Ground-state bootstrap of a Fermi–Pasta–Ulam–Tsingou chain with fixed ends

On the whole of ℝ⁴, with ħ = 1, H = ½(p_x² + p_y² + p_z² + p_w²) + V and
  V = 0.1[x³ + (y − x)³ + (z − y)³ + (w − z)³ − w³] + 0.25[x⁴ + (y − x)⁴ + (z − y)⁴ + (w − z)⁴ + w⁴].
Bound the ground energy E₀ on both sides.

Bounds, including derived ones, are rounded outwards (lower ones down, upper ones up). Widths, growth factors and percentages come from the printed numbers, and keep two significant digits.

Expanded, V = 0.5x⁴ − x³y + 1.5x²y² − xy³ + 0.5y⁴ − y³z + 1.5y²z² − yz³ + 0.5z⁴ − z³w + 1.5z²w² − zw³ + 0.5w⁴ + 0.3x²y − 0.3xy² + 0.3y²z − 0.3yz² + 0.3z²w − 0.3zw². The ground state is invariant under (x, y, z, w) → (−w, −z, −y, −x). The partial derivatives of V are
  V_x = 2x³ − 3x²y + 3xy² − y³ + 0.6xy − 0.3y²
  V_y = −x³ + 3x²y − 3xy² + 2y³ − 3y²z + 3yz² − z³ + 0.3x² − 0.6xy + 0.6yz − 0.3z²
  V_z = −y³ + 3y²z − 3yz² + 2z³ − 3z²w + 3zw² − w³ + 0.3y² − 0.6yz + 0.6zw − 0.3w²
  V_w = −z³ + 3z²w − 3zw² + 2w³ + 0.3z² − 0.6zw
Stationarity, ⟨[H, O]⟩ = 0, gives
  O = xp_x: ⟨p_x²⟩ = 2⟨x⁴⟩ − 3⟨x³y⟩ + 3⟨x²y²⟩ − ⟨xy³⟩ + 0.6⟨x²y⟩ − 0.3⟨xy²⟩
  O = yp_y: ⟨p_y²⟩ = −⟨x³y⟩ + 3⟨x²y²⟩ − 3⟨xy³⟩ + 2⟨y⁴⟩ − 3⟨y³z⟩ + 3⟨y²z²⟩ − ⟨yz³⟩ + 0.3⟨x²y⟩ − 0.6⟨xy²⟩ + 0.6⟨y²z⟩ − 0.3⟨yz²⟩
  O = p_x: 2⟨x³⟩ − 3⟨x²y⟩ + 3⟨xy²⟩ − ⟨y³⟩ + 0.6⟨xy⟩ − 0.3⟨y²⟩ = 0
  O = p_y: −⟨x³⟩ + 3⟨x²y⟩ − 3⟨xy²⟩ + 2⟨y³⟩ − 3⟨y²z⟩ + 3⟨yz²⟩ − ⟨z³⟩ + 0.3⟨x²⟩ − 0.6⟨xy⟩ + 0.6⟨yz⟩ − 0.3⟨z²⟩ = 0
  O = xp_y − yp_x: −⟨x⁴⟩ + ⟨x³y⟩ − ⟨xy³⟩ − 3⟨xy²z⟩ + 3⟨xyz²⟩ − ⟨xz³⟩ + ⟨y⁴⟩ + 0.3⟨x³⟩ − 0.6⟨x²y⟩ − 0.6⟨xy²⟩ + 0.6⟨xyz⟩ − 0.3⟨xz²⟩ + 0.3⟨y³⟩ = 0
  O = xp_z − zp_x: −2⟨x³z⟩ + 3⟨x²yz⟩ − ⟨xy³⟩ − 3⟨xyz²⟩ + 2⟨xz³⟩ − 3⟨xz²w⟩ + 3⟨xzw²⟩ − ⟨xw³⟩ + ⟨y³z⟩ + 0.3⟨xy²⟩ − 1.2⟨xyz⟩ + 0.6⟨xzw⟩ − 0.3⟨xw²⟩ + 0.3⟨y²z⟩ = 0
So E₀ = ⟨ε⟩, with ε = 1.5x⁴ − 3x³y + 4.5x²y² − 3xy³ + 1.5y⁴ − 3y³z + 4.5y²z² − 3yz³ + 1.5z⁴ − 3z³w + 4.5z²w² − 3zw³ + 1.5w⁴ + 0.75x²y − 0.75xy² + 0.75y²z − 0.75yz² + 0.75z²w − 0.75zw².

Every state has ⟨O†O⟩ ≥ 0, and the ground state also has ⟨O†[H, O]⟩ ≥ 0, as O cannot lower its energy. For O = ∂_x + W, with a polynomial W, these are ⟨P⟩ ≥ 0 and ⟨N⟩ ≥ 0, where
  P = xV_x + W² − W_x, N = ½V_xx − 2WV_x + 0.5|∇W|², and likewise in the other variables.

From below:
  O = ∂_x + 1.1x − 0.4y − 0.1z + 0.1x² + 0.1xy − 0.1y²: P₁ = 2.01x⁴ − 2.98x³y + 2.99x²y² − 1.02xy³ + 0.01y⁴ + 0.22x³ + 0.74x²y − 0.02x²z − 0.6xy² − 0.02xyz + 0.08y³ + 0.02y²z + 1.21x² − 0.88xy − 0.22xz + 0.16y² + 0.08yz + 0.01z² − 0.2x − 0.1y − 1.1
  O = ∂_y − 0.4x + 1.1y − 0.4z − 0.1w + 0.1x² − 0.1xy + 0.1yz − 0.1z²: P₂ = 0.01x⁴ − 1.02x³y + 3.01x²y² + 0.02x²yz − 0.02x²z² − 3xy³ − 0.02xy²z + 0.02xyz² + 2y⁴ − 3y³z + 3.01y²z² − 1.02yz³ + 0.01z⁴ − 0.08x³ + 0.6x²y − 0.08x²z − 0.02x²w − 0.82xy² + 0.02xyw + 0.08xz² + 0.82y²z − 0.6yz² − 0.02yzw + 0.08z³ + 0.02z²w + 0.16x² − 0.88xy + 0.32xz + 0.08xw + 1.21y² − 0.88yz − 0.22yw + 0.16z² + 0.08zw + 0.01w² + 0.1x − 0.1z − 1.1
  O = ∂_z − 0.1x − 0.4y + 1.1z − 0.4w + 0.1y² − 0.1yz + 0.1zw − 0.1w²: P₃ = 0.01y⁴ − 1.02y³z + 3.01y²z² + 0.02y²zw − 0.02y²w² − 3yz³ − 0.02yz²w + 0.02yzw² + 2z⁴ − 3z³w + 3.01z²w² − 1.02zw³ + 0.01w⁴ − 0.02xy² + 0.02xyz − 0.02xzw + 0.02xw² − 0.08y³ + 0.6y²z − 0.08y²w − 0.82yz² + 0.08yw² + 0.82z²w − 0.6zw² + 0.08w³ + 0.01x² + 0.08xy − 0.22xz + 0.08xw + 0.16y² − 0.88yz + 0.32yw + 1.21z² − 0.88zw + 0.16w² + 0.1y − 0.1w − 1.1
  O = ∂_w − 0.1y − 0.4z + 1.1w + 0.1z² − 0.1zw − 0.1w²: P₄ = 0.01z⁴ − 1.02z³w + 2.99z²w² − 2.98zw³ + 2.01w⁴ − 0.02yz² + 0.02yzw + 0.02yw² − 0.08z³ + 0.6z²w − 0.74zw² − 0.22w³ + 0.01y² + 0.08yz − 0.22yw + 0.16z² − 0.88zw + 1.21w² + 0.1z + 0.2w − 1.1
  ε − 0.5P₁ − 0.5P₂ − 0.5P₃ − 0.5P₄ = 0.49x⁴ − x³y + 1.5x²y² − 0.01x²yz + 0.01x²z² − 0.99xy³ + 0.01xy²z − 0.01xyz² + 0.49y⁴ − 0.99y³z + 1.49y²z² − 0.01y²zw + 0.01y²w² − 0.99yz³ + 0.01yz²w − 0.01yzw² + 0.49z⁴ − 0.99z³w + 1.5z²w² − zw³ + 0.49w⁴ − 0.07x³ + 0.08x²y + 0.05x²z + 0.01x²w − 0.03xy² − 0.01xyw − 0.04xz² + 0.01xzw − 0.01xw² + 0.03y²z + 0.04y²w − 0.03yz² − 0.05yw² + 0.03z²w − 0.08zw² + 0.07w³ − 0.69x² + 0.84xy + 0.06xz − 0.08xw − 0.77y² + 0.8yz + 0.06yw − 0.77z² + 0.84zw − 0.69w² + 0.05x − 0.05w + 2.2
This is 1.5 plus a sum of squares, whose exact Gram matrix has size 14.
Hence E₀ ≥ 1.5.

From above:
  O = ∂_x + 2.4x − 0.1y − 0.1z: N₅ = −9.6x⁴ + 14.8x³y + 0.4x³z − 15x²y² − 0.6x²yz + 5.4xy³ + 0.6xy²z − 0.2y⁴ − 0.2y³z − 2.88x²y + 1.56xy² + 0.12xyz − 0.06y³ − 0.06y²z + 3x² − 3xy + 1.5y² + 0.3y + 2.89
  O = ∂_y − 0.1x + 2.5y − 0.1w: N₆ = −0.2x⁴ + 5.6x³y − 0.2x³w − 15.6x²y² + 0.6x²yw + 15.4xy³ − 0.6xy²z − 0.6xy²w + 0.6xyz² − 0.2xz³ − 10y⁴ + 15y³z + 0.4y³w − 15y²z² − 0.6y²zw + 5yz³ + 0.6yz²w − 0.2z³w + 0.06x³ − 1.62x²y + 0.06x²w + 3xy² + 0.12xyz − 0.12xyw − 0.06xz² − 3y²z + 1.5yz² + 0.12yzw − 0.06z²w + 1.5x² − 3xy + 3y² − 3yz + 1.5z² − 0.3x + 0.3z + 3.135
  O = ∂_z − 0.1x + 2.5z − 0.1w: N₇ = −0.2xy³ + 0.6xy²z − 0.6xyz² + 0.4xz³ − 0.6xz²w + 0.6xzw² − 0.2xw³ + 5y³z − 0.2y³w − 15y²z² + 0.6y²zw + 15yz³ − 0.6yz²w − 10z⁴ + 15.4z³w − 15.6z²w² + 5.6zw³ − 0.2w⁴ + 0.06xy² − 0.12xyz + 0.12xzw − 0.06xw² − 1.5y²z + 0.06y²w + 3yz² − 0.12yzw − 3z²w + 1.62zw² − 0.06w³ + 1.5y² − 3yz + 3z² − 3zw + 1.5w² − 0.3y + 0.3w + 3.135
  O = ∂_w − 0.1y − 0.1z + 2.4w: N₈ = −0.2yz³ + 0.6yz²w − 0.6yzw² + 0.4yw³ − 0.2z⁴ + 5.4z³w − 15z²w² + 14.8zw³ − 9.6w⁴ + 0.06yz² − 0.12yzw + 0.06z³ − 1.56z²w + 2.88zw² + 1.5z² − 3zw + 3w² − 0.3z + 2.89
  −ε − 0.2N₅ − 0.2N₆ − 0.2N₇ − 0.2N₈ = 0.46x⁴ − 1.08x³y − 0.08x³z + 0.04x³w + 1.62x²y² + 0.12x²yz − 0.12x²yw − 1.12xy³ − 0.12xy²z + 0.12xy²w − 0.04xz³ + 0.12xz²w − 0.12xzw² + 0.04xw³ + 0.54y⁴ − 0.96y³z − 0.04y³w + 1.5y²z² − 0.96yz³ − 0.12yz²w + 0.12yzw² − 0.08yw³ + 0.54z⁴ − 1.12z³w + 1.62z²w² − 1.08zw³ + 0.46w⁴ − 0.012x³ + 0.15x²y − 0.012x²w − 0.174xy² − 0.024xyz + 0.024xyw + 0.012xz² − 0.024xzw + 0.012xw² + 0.012y³ + 0.162y²z − 0.012y²w − 0.162yz² + 0.024yzw − 0.012z³ + 0.174z²w − 0.15zw² + 0.012w³ − 0.9x² + 1.2xy − 1.2y² + 1.2yz − 1.2z² + 1.2zw − 0.9w² + 0.06x − 0.06w − 2.41
This is −3.86 plus a sum of squares, whose exact Gram matrix has size 15.
Hence E₀ ≤ 3.86.

Give weight 1 to x, y, z and w and weight 2 to each momentum. Both conditions, for all O up to a total weight, and stationarity, for products of two such O, form a semidefinite program in the moments. Its least and greatest ⟨H⟩ bound E₀, and its duals are checked exactly. The width between the bounds is relative to the zero-point energy, E₀ − min V ≈ 2.31.

constraints | free moments | lower | upper | width | seconds
⟨V⟩ with position moments only | 37 | −0.0006 | none | — | 0.03
weight 2, without ⟨O†[H, O]⟩ ≥ 0 | 33 | 1.63 | none | — | 0.04
weight 2 (19 operators) | 53 | 1.63 | 3.39 | 0.76 | 0.08
weight 3 (55 operators) | 205 | 2.2990 | 2.372 | 0.032 | 4

Trial states give E₀ ≤ 2.58 (Hartree product) and E₀ ≤ 2.3053 (15 oscillator states a variable). The bootstrap's upper bound passes the first at weight 3.

With constraints left out at weight 3, each bound's distance from the opposite end of the best interval, [2.2990, 2.3053], grows by the factor in brackets:

restriction | lower | upper
momenta appear in no product | 2.289 (×2.6) | 3.16 (×12)
⟨O†O⟩ only without momenta | 0.69 (×260) | 3.18 (×12)
⟨O†[H, O]⟩ ≥ 0 only to weight 2, stationarity kept | 1.63 (×110) | 3.39 (×15)
no O of weight 3 acts on x or w | 1.89 (×66) | 3.06 (×10)
no O of weight 3 acts on y or z | 1.87 (×69) | 3.08 (×11)

The same constraints bound other means. The further columns are uncertified.

mean of | certified at weight 3 | a loose optimum at weight 2, without ⟨O†[H, O]⟩ ≥ 0 | Hartree product state
x | [0.001, 0.034] | 0.018 | 0.040
y | [−0.005, 0.016] | 0.0059 | 0.011
x² | [0.375, 0.400] | 0.54 | 0.31
y² | [0.415, 0.452] | 0.62 | 0.28
xy | [0.137, 0.162] | 0.22 | 0.00044
yw | [0.068, 0.094] | 0.12 | −0.00044
x⁴ | [0.411, 0.442] | 0.30 | 0.27
p_x² | [0.755, 0.783] | 0.54 | 0.81

The covariance of x and y is in [0.136, 0.163], so they are correlated. A Gaussian with variances 0.31, 0.27, 0.27 and 0.31, centred at (0.04, 0.01, −0.01, −0.04), gives E₀ ≤ 2.597, above the best upper bound by 13% of the zero-point energy. The harmonic approximation min V + ½Σω, with min V ≈ −0.00050 and ω ≈ 0.15, 0.28, 0.39, 0.45, gives 0.6345, which is provably too low.